Contact forces on a line: energy bounds for ABCD with masses 1 : 6 : 2 : 3

Particles on a continuous line, at zero total momentum, have H = Σpᵢ²/2mᵢ − Σgᵢⱼ δ(xᵢ − xⱼ), with ħ = 1, masses m_A = 1, m_B = 6, m_C = 2 and m_D = 3, and couplings g_AB = 2, g_AC = 1, g_AD = 0, g_BC = −1, g_BD = 1 and g_CD = 4. Bound the bottom E of the spectrum of ABCD, and test its stability.

Bounds given as decimals are rounded outwards (lower ones down, upper ones up), and decimal values of ε down. Percentages come from the printed numbers.

Pairs. If the kinetic energy is shared out as Σaᵢⱼpᵢⱼ², with pᵢⱼ conjugate to xᵢ − xⱼ, each attractive pair contributes at least −g²/4a. With μ the reduced mass, the naive a = 1/(6μ) drops the pairs' overall motion, and Hall and Post's a = (mᵢ + mⱼ)/(2μΣm) does not. Their optimized version also mixes spectators' momenta into each pᵢⱼ (particles are numbered alphabetically). Percentages are gaps to the best upper bound, relative to its size.
The attractive pairs AB, AC, BD and CD get a = (7/36, 1/4, 1/12, 5/36) and E ≥ −36/7 − 1 − 3 − 144/5 = −1328/35 (210%), or a = (49/144, 3/16, 3/16, 25/144) and E ≥ −144/49 − 4/3 − 4/3 − 576/25 ≥ −28.65 (134%). With p₁₂ = (p₁ − p₂)/2 − (569/1780)p₃ − (293/890)p₄, p₁₃ = (p₁ − p₃)/2 − (359/2200)p₂ − (443/1100)p₄, p₂₄ = (p₂ − p₄)/2 + (89/482)p₁ − (349/964)p₃ and p₃₄ = (p₃ − p₄)/2 − (8/91)p₁ − (7/52)p₂, the shares can be a = (0.4547, 0.2521, 0.1673, 0.4110), rounded down, and E ≥ −14.42 (18%).

Orderings. Cut space into the orderings of the particles, and split each contact's g into shares y and y′ for the two orderings that meet there. In one ordering, give the particles numbers u that step up by y from left to right. Completing the squares |∂ᵢΨ + 2mᵢuᵢΨ|², with Σmu shifted to 0, absorbs those shares and leaves the energy ε = −2[Σmu² − (Σmu)²/Σm], so E ≥ min ε. One choice is y = g/2. Another is Barta's, 2mᵢuᵢ = −∂ᵢ ln ψ for ψ = exp(−Σκᵢⱼ|xᵢ − xⱼ|) with κ = μg, and then ε is ψ's local energy. Mirror images are counted together.
Here κ = 12/7 (AB), 2/3 (AC), 0 (AD), −3/2 (BC), 2 (BD) and 24/5 (CD).
ordering | ε for y = g/2 | 2mu from ψ | its ε
ABCD | −371/24 | −50/21, 17/14, −169/30, 34/5 | −18.60
ABDC | −563/24 | −50/21, 17/14, −14/5, 119/30 | −8.20
ACBD | −35/24 | −50/21, −79/30, −25/14, 34/5 | −12.55
ACDB | −707/24 | −50/21, −79/30, 14/5, 31/14 | −377/60
ADBC | −3/2 | −50/21, −34/5, 73/14, 119/30 | −16.75
ADCB | −89/6 | −50/21, −34/5, 209/30, 31/14 | −277/12
BACD | −1187/24 | −31/14, 22/21, −169/30, 34/5 | −16.60
BADC | −82/3 | −31/14, 22/21, −14/5, 119/30 | −6.20
BCAD | −5/6 | −31/14, −209/30, 50/21, 34/5 | −277/12
BDAC | −10/3 | −31/14, −14/5, 22/21, 119/30 | −6.20
CABD | −275/24 | −119/30, −22/21, −25/14, 34/5 | −12.46
CBAD | −29/6 | −119/30, −73/14, 50/21, 34/5 | −16.75
Halving is limited by BACD, where u = (0, 1, 3/2, 7/2) and E ≥ −2[169/4 − (29/2)²/12] = −1187/24 (304%). Barta's choice is limited by ADCB, and gives E ≥ −277/12 (89%).

Best shares. Maximizing min ε, with y + y′ ≥ g at each contact, is a convex problem, whose solution is rounded here. The last column compares its multipliers with the orderings' probabilities in the best one-term trial state, each rounded so that they add up to 1.
ordering | y | ε | probability
ABCD | 1.18, −1.22, 2.04 | −12.55 | 0.181 / 0.162
ABDC | 1.14, −0.5, 1.96 | −12.62 | 0.175 / 0.190
ACBD | 0.67, 0.22, 1.43 | −12.59 | 0.046 / 0.046
ACDB | 0.02, 1.9, −0.43 | −12.55 | 0.103 / 0.097
ADBC | −0.09, 1.5, 0.21 | −12.63 | 0.056 / 0.042
ADCB | 0.19, 2.1, −1.21 | −12.65 | 0.114 / 0.075
BACD | 0.82, −1.29, 1.98 | −12.67 | 0.090 / 0.129
BADC | 0.86, −1.05, 2.02 | −12.50 | 0.102 / 0.151
BCAD | −1.27, 2.29, −0.19 | −12.51 | 0.049 / 0.028
BDAC | −0.19, 1.05, 0.98 | −12.62 | 0.042 / 0.043
CABD | 0.33, 0.61, 1.19 | −12.59 | 0.025 / 0.021
CBAD | 0.27, 1.39, 0.09 | −12.64 | 0.017 / 0.016
So E ≥ −12.67, and with six decimals in y, E ≥ −12.59 (2.9%, 0.1 s).

Upper bounds. The state exp(−Σ c × gap between neighbours) is continuous if each rate c depends only on the two groups that the gap separates, and an ordering then has weight Π1/c, as does its mirror image.
Barta's ψ has c = 50/21 (A|BCD), 31/14 (B|ACD), 119/30 (C|ABD), 34/5 (D|ABC), 7/6 (AB|CD), 351/70 (AC|BD) and 964/105 (AD|BC), and the weighted mean of its unrounded ε gives E ≤ −11.39. Rates (2.3, 2.9, 5.2, 6.1, 1.8, 6.3, 8.2) give −12.09, and a sum of six such terms gives −12.23 (11 s).

Result. The same method bounds the fragments, whose energies are the break-up thresholds. For the whole cluster, −12.59 ≤ E ≤ −12.23. The thresholds obey E(CD) + E(AB) ≥ −11.32, E(ACD) ≥ −10.02, E(BCD) ≥ −9.91 and E(ABD) ≥ −2.75, and the rest are no lower than the last, so ABCD is stable by at least 0.91.